Weighted cluster bounds for the Hubbard model on the honeycomb lattice with second-neighbour bonds at n = 1/2

Spin-½ electrons move on an infinite two-dimensional lattice with sites A and B in each cell. Each cell's bonds, with the far end's cell offset in brackets, are of two types:
  α (first neighbours): A–B, B–A(1,0), B–A(0,1), with t = 1
  β (second neighbours): A–A(1,0), B–B(1,0), A–A(0,1), B–B(0,1), A–A(1,−1), B–B(1,−1), with t = 0.25
Each site has nine bonds.

  H = −Σ_bonds t T_ij + Σ_sites U d_i,

with T_ij = Σ_σ (c†_iσ c_jσ + h.c.), n_i = n_i↑ + n_i↓ and d_i = n_i↑ n_i↓. Here U = 16. There are n = 1/2 electrons per site, or 1 per cell, and e is the ground-state energy per site. How well do clusters of 2 to 8 sites, and stars, bound e from below?

Bounds are rounded outwards (lower ones down, upper ones up), and levels are rounded down unless marked “about”. Unless stated otherwise, gaps and percentages come from the printed numbers.

Single bonds. Sharing each site's terms equally among its bonds writes H − μ Σ n_i, with μ = −2.2, as a sum of two-site operators h.
  α, 3 per cell: h = −T_12 + (16/9)(d_1 + d_2) + (11/45)(n_1 + n_2). Its covalent and even ionic singlets form [[22/45, −2], [−2, 34/15]]. With N = 0 to 4 electrons the lowest levels are 0, −34/45, 62/45 − (2/9)√97 ≥ −0.8109, 68/45 and 68/15.
  β, 6 per cell: h = −0.25 T_12 + (16/9)(d_1 + d_2) + (11/45)(n_1 + n_2). Its covalent and even ionic singlets form [[22/45, −0.5], [−0.5, 34/15]]. The levels are 0, −1/180, 62/45 − (1/18)√337 ≥ 0.3579, 407/180 and 68/15.
A cell has ⟨Σ n_i⟩ = 1, so e ≥ [3 × (−0.8109) + 6 × (−0.0056) − 2.2]/2 ≥ −2.3332.

Stars. Give each site its own terms and half of each of its bonds. Its neighbours then enter through a single orbital 2, with hopping ½√(Σt²).
  Σt² = 3 × 1² + 6 × 0.25², so h = −√0.84375 T_12 + 16 d_1, with lowest levels 0, −0.375√6 ≥ −0.9186, −1.3486, 8 − 0.625√166 ≥ −0.0526 and 16 for N = 0 to 4.
So e ≥ 2 × (−1.3486)/2 = −1.3486.

Upper bounds come from trial states. Uncorrelated sites, filled at random so as to minimize just the on-site terms, have energy 0. A Hartree–Fock state (local spins up to 0.25, a net spin of 0.25 per site) gives e ≤ −0.7872. Separate strips holding 13/18 of the bonds, in matrix-product states of bond dimension 120, give e ≤ −0.8831. A gap is the distance from a lower bound to −0.8831, relative to the energy 0.8831 gained over the uncorrelated sites.

Anderson's clusters. Averaging a ground state over the lattice's symmetries keeps its energy and gives equivalent terms equal means. All sites are equivalent. So if a cluster operator h has the same total coefficient, for each type of term, as one cell of H − μ Σ n_i, then 2e − μ = ⟨h⟩, which is at least the lowest level λ of h over all sectors of particle number and Sᶻ. Each bound has its own best μ, and a cluster's means refer to a mixture of the lowest states of h with the right density. The table gives the lower bound on e when each total is shared equally, and when the shares are optimized. Sites are named by position, so B10 is site B of cell (1,0).
row | sites | shape | bonds | largest sector | equal weights | optimized | gap | seconds
(a) | A00 B00 A01 | triangle | 2α 1β | 9 | −1.8025 | −1.8025 | 104% | <0.1
(b) | A00 B00 A01 A10 | complete graph | 3α 3β | 36 | −1.8090 | −1.7914 | 103% | <0.1
(c) | A01 B01 A10 B10 A11 | four triangles | 4α 4β | 100 | −1.5089 | −1.4594 | 65% | 0.1
(d) | A00 B00 A01 B01 A10 | five triangles | 4α 4β | 100 | −1.5592 | −1.4956 | 69% | 0.2
(e) | B00 A01 B01 A10 B10 A11 | eight triangles | 6α 6β | 400 | −1.2723 | −1.2723 | 44% | 0.1
(f) | A01 B01 A02 B10 A11 B11 | eight triangles | 5α 6β | 400 | −1.4654 | −1.3430 | 52% | 0.2
(g) | A00 B00 A01 B01 A10 B10 A11 | eleven triangles | 7α 8β | 1225 | −1.2796 | −1.2428 | 41% | 1
(h) | A01 B01 A02 B02 B10 A11 B11 | ten triangles | 6α 8β | 1225 | −1.3671 | −1.2749 | 44% | 2
(i) | A01 B01 A02 B02 B10 A11 B11 A12 | 14 triangles | 8α 10β | 4900 | −1.2721 | −1.2157 | 38% | 12
(j) | A01 B01 A02 A10 B10 A11 B11 A20 | 13 triangles | 7α 10β | 4900 | −1.3737 | −1.2419 | 41% | 13
With equal weights (b), (g), (h) and (j) each lose to some smaller cluster. Optimized, (g) with 7 sites beats every equal-weight row.

Number the sites as listed, from 1. Row (b) has bonds α 12 23 24, β 13 14 34. Its optimized weights, at μ = 0, round to
  h = −3(T_12 + T_23 + T_24)/3 − 1.5(T_13 + T_14 + T_34)/3 + 20.72(d_1 + d_3 + d_4)/3 + 11.28 d_2 − 0.29(n_1 + n_3 + n_4)/3 + 0.29 n_2.
With 0, 1, 2, … electrons the lowest levels are about 0.00, −2.27, −3.583, −2.55, −0.97, 5.33, 12.64, 19.95, 32.00. The proved minimum gives e ≥ −3.5828/2 = −1.7914.

Row (c) has bonds α 12 25 34 45, β 13 15 24 35. Its optimized weights, at μ = 0.81, round to
  h = −1.52(T_12 + T_34)/2 − 1.48(T_25 + T_45)/2 − 0.62 T_13 − 0.42(T_15 + T_35)/2 − 0.46 T_24 + 10.09(d_1 + d_3)/2 + 14.77(d_2 + d_4)/2 + 7.14 d_5 − 0.63(n_1 + n_3)/2 − 0.62(n_2 + n_4)/2 − 0.37 n_5.
The levels are about 0.00, −2.14, −3.728, −3.730, −3.58, −2.68, 1.54, 6.90, 13.22, 20.99, 28.76. The proved minimum gives e ≥ [−3.7298 + 0.81]/2 = −1.4599. A separate certificate, not shown, has less rounded coefficients, and its own minimum over all particle numbers gives −1.4594.

Row (f) has bonds α 12 23 25 45 56, β 13 15 24 26 35 46. Its optimized weights, at μ = 0.3, round to
  h = −2.61(T_12 + T_23 + T_45 + T_56)/4 − 0.39 T_25 + 0.08(T_13 + T_46)/2 − 1.58(T_15 + T_24 + T_26 + T_35)/4 + 13(d_1 + d_3 + d_4 + d_6)/4 + 19(d_2 + d_5)/2 − 0.39(n_1 + n_3 + n_4 + n_6)/4 − 0.21(n_2 + n_5)/2.
The levels are about 0.00, −1.77, −2.985, −2.978, −2.992, −2.66, −1.68, 1.28, 4.25, 7.63, 11.63, 20.99, 30.80. The proved minimum gives e ≥ [−2.9921 + 0.3]/2 ≥ −1.3461. A separate certificate with less rounded coefficients gives −1.3430.

Row (g) has bonds α 12 23 25 34 47 56 67, β 13 15 24 26 35 37 46 57. In its certificate, at μ = 0.12, h is the sum over rows of the coefficient times the average of the operators.
operators | equal share | mean at equal shares (uncertified) | optimized coefficient, rounded
T_ij on α bonds, total −3:
  T_12 | 1/7 | 0.83 | −0.5
  T_23, T_25 | 2/7 | 0.77 | −1.33
  T_34, T_56 | 2/7 | 0.46 | −0.59
  T_47, T_67 | 2/7 | 0.84 | −0.58
T_ij on β bonds, total −1.5:
  T_13, T_15 | 1/4 | 0.58 | 0
  T_24, T_26 | 1/4 | 0.19 | −0.71
  T_35 | 1/8 | 0.71 | −0.1
  T_37, T_57 | 1/4 | 0.30 | −0.52
  T_46 | 1/8 | 0.75 | −0.17
d_i, total 32:
  d_1 | 1/7 | 0.01 | 0.78
  d_2 | 1/7 | 0.01 | 9.67
  d_3, d_5 | 2/7 | 0.01 | 9.98
  d_4, d_6 | 2/7 | 0.01 | 7.78
  d_7 | 1/7 | 0.01 | 3.79
n_i, total −0.24:
  n_1 | 1/7 | 0.58 | 0.21
  n_2 | 1/7 | 0.55 | 0.16
  n_3, n_5 | 2/7 | 0.42 | −0.28
  n_4, n_6 | 2/7 | 0.50 | −0.27
  n_7 | 1/7 | 0.54 | −0.06
The levels are about 0.00, −1.49, −2.574, −2.608, −2.605, −2.45, −2.13, −1.36, 0.05, 3.42, 7.28, 11.33, 16.21, 21.46, 31.52. The proved minimum gives e ≥ [−2.6085 + 0.12]/2 ≥ −1.2443. A separate certificate with less rounded coefficients gives −1.2428. Equal weights let ⟨T_46⟩ exceed ⟨T_24⟩ by 0.56, and the optimum brings both to about 0.41.

Reweighting (g) gains 0.0368, or 9.3% of its gap at equal weights. By the unrounded bounds of separate runs, reweighting only T_ij gives 48% of that gain, only n_i gives 16% and only d_i gives 14%. Reweighting all but T_ij gives 28%, all but n_i gives 74% and all but d_i gives 59%.

The gap 0.3597 of (g) splits among the terms of H by the difference of their uncertified means:
term | coefficient per site | mean in the bound | in the best trial state | part of the gap
T_ij on α bonds | −1.5 | 0.6996 | 0.5341 | 0.2483
T_ij on β bonds | −0.75 | 0.4059 | 0.2040 | 0.1514
d_i | 16 | 0.0069 | 0.0044 | −0.0400

Result: −1.2157 ≤ e ≤ −0.8831, a gap of 38%. The lower bound comes from row (i), by a separate certificate that is not shown. The best mean-field energy found, −0.7872, is too high by 0.0959 to 0.4285.